22 + 2 unequal charges on the sphere S³ with the long-range repulsion −r

24 classical particles lie on the unit sphere in ℝ⁴: 22 of kind A with charge q = 1 and 2 of kind B with charge q = 2. A pair at chord distance r has the energy qq′ times −r. Enclose the lowest total energy E₀.

Bounds are rounded outwards (lower ones down, upper ones up). Unless stated otherwise, gaps come from the printed bounds, and shares of the gap are rounded so that they add up.

With t = x·y = 1 − r²/2, two unit charges have f(t) = −(2 − 2t)^(1/2). The zonal polynomials of S³ are P₁ = t, P₂ = (4t² − 1)/3, P₃ = 2t³ − t, P₄ = (16t⁴ − 12t² + 1)/5, … By the addition theorem, Σ_ij z_i z_j P_k(t_ij) ≥ 0 for any weights z.

First take z = q. Then any h = Σ c_k P_k ≤ f with c₁, c₂, … ≥ 0 gives E₀ ≥ [676c₀ − 30h(1)]/2, as Σq = 26 and Σq² = 30. That is the Delsarte–Yudin problem for M = 338/15 ≈ 22.533 equal particles. If their low multipoles vanished, a particle's partners would have Σ t^j = M⟨t^j⟩ − 1, with the uniform average ⟨t^j⟩, that is −1, 4.6333, −1, 1.8167, −1, 0.7604, … The best h of degree m touches f at the nodes t of their Gauss or Radau rule, with weights w, and proves 15 Σ w f. The table uses the unrounded t and w.
m | t (w) | f(t) | lower bound
1 | −0.046 (21.53) | −1.447 | −467.3
2 | −1 (4.09), 0.177 (17.45) | −2.000, −1.283 | −458.37
3 | −0.549 (9.86), 0.378 (11.68) | −1.760, −1.116 | −455.630
4 | −1 (1.24), −0.380 (10.58), 0.438 (9.72) | −2.000, −1.661, −1.060 | −455.247
5 | −0.853 (2.54), −0.303 (9.84), 0.453 (9.15) | −1.925, −1.614, −1.046 | −455.199

A single h touches f at the same t for all pairs, whatever their charges. Instead give pairs of the kinds a and b their own h_ab = c_ab + Σ G_k[a, b] P_k ≤ f. If the matrices G_k are positive semidefinite, each multipole term T_k = ½ Σ_ij q_i q_j G_k[a_i, a_j] P_k(t_ij) is nonnegative, and E is a constant plus Σ_pairs qq′(f − h_ab) + Σ T_k. A certificate of degree 4, checked in interval arithmetic, is
h_AA = −1.36312 + 0.7609 P₁ + 0.1656 P₂ + 0.0571 P₃ + 0.0154 P₄
h_AB = −1.36516 + 0.7529 P₁ + 0.1541 P₂ + 0.0453 P₃ + 0.0091 P₄
h_BB = −1.36781 + 0.745 P₁ + 0.1434 P₂ + 0.036 P₃ + 0.0054 P₄
The G_k pass an exact positivity test, with determinants 1.2×10⁻⁵, 2.3×10⁻⁷, 3.5×10⁻⁶, 3.5×10⁻⁷. The constant is qq′c_ab for each pair, less ½q² Σ_k G_k[a, a] for each particle:
E₀ ≥ 231 × (−1.36312) + 88 × (−1.36516) + 4 × (−1.36781) − 11 × 0.999 − 4 × 0.9298 = −455.19424.

Semidefinite programs give the best certificates. The middle columns are the dual optimum's nearest shell with at least 0.05 partners, as t (partners), and are uncertified.
degree | A around A | A around B | B around B | lower bound | seconds
1 | −0.033 (21) | −0.078 (22) | −0.125 (1) | −467.3 | 0.04
2 | 0.198 (17.01) | 0.125 (17.71) | 0.049 (1) | −458.34 | 0.07
4 | 0.483 (8.99) | 0.304 (12.32) | 0.17 (0.48) | −455.185 | 0.1
5 | 0.506 (8.18) | 0.334 (10.67) | 0.178 (1) | −455.1017 | 0.2
6 | 0.506 (8.19) | 0.331 (10.67) | 0.207 (0.97) | −455.1014 | 0.2
10 | 0.51 (8.02) | 0.335 (10.65) | 0.179 (1) | −455.0973 | 0.2
18 | 0.51 (8.02) | 0.335 (10.65) | 0.18 (1) | −455.0973 | 0.4

The best of 800 numerical descents has its nearest pairs in these ranges (up to four in a row).
pairs | t (partners) | energy of all such pairs
A around A | 0.59 to 0.34 (7.73), 0.21 (0.27), 0.14 to 0.09 (0.82), −0.0007 to −0.02 (0.36) | −323.6974
A around B | 0.46 to 0.27 (10), 0.2 to 0.17 (2), −0.32 to −0.53 (9), −0.98 (1) | −124.3701
B around B | −0.53 (1) | −6.9921
So −455.0973 ≤ E₀ ≤ −455.0596. Relative to the correlation energy (the 16.39 saved over random positions), the gap is 0.85% with a single h of degree 5, and with matrices 75% at degree 1, 20% at 2, 0.77% at 4, 0.26% at 5, 0.26% at 6, 0.23% at 10 and 0.23% at 18.

From unrounded values, the last gap comes from f − h on AA pairs (31%), f − h on AB pairs (24%), T₅ (14%), T₉ (9%) and other terms, each no larger (22% in all). In the degree-18 certificate, the top eigenvectors of G₁, G₂, …, times the charges, weight a B 1.97, 1.8, 1.44, 0.82 times as much as an A, against the charge ratio 2.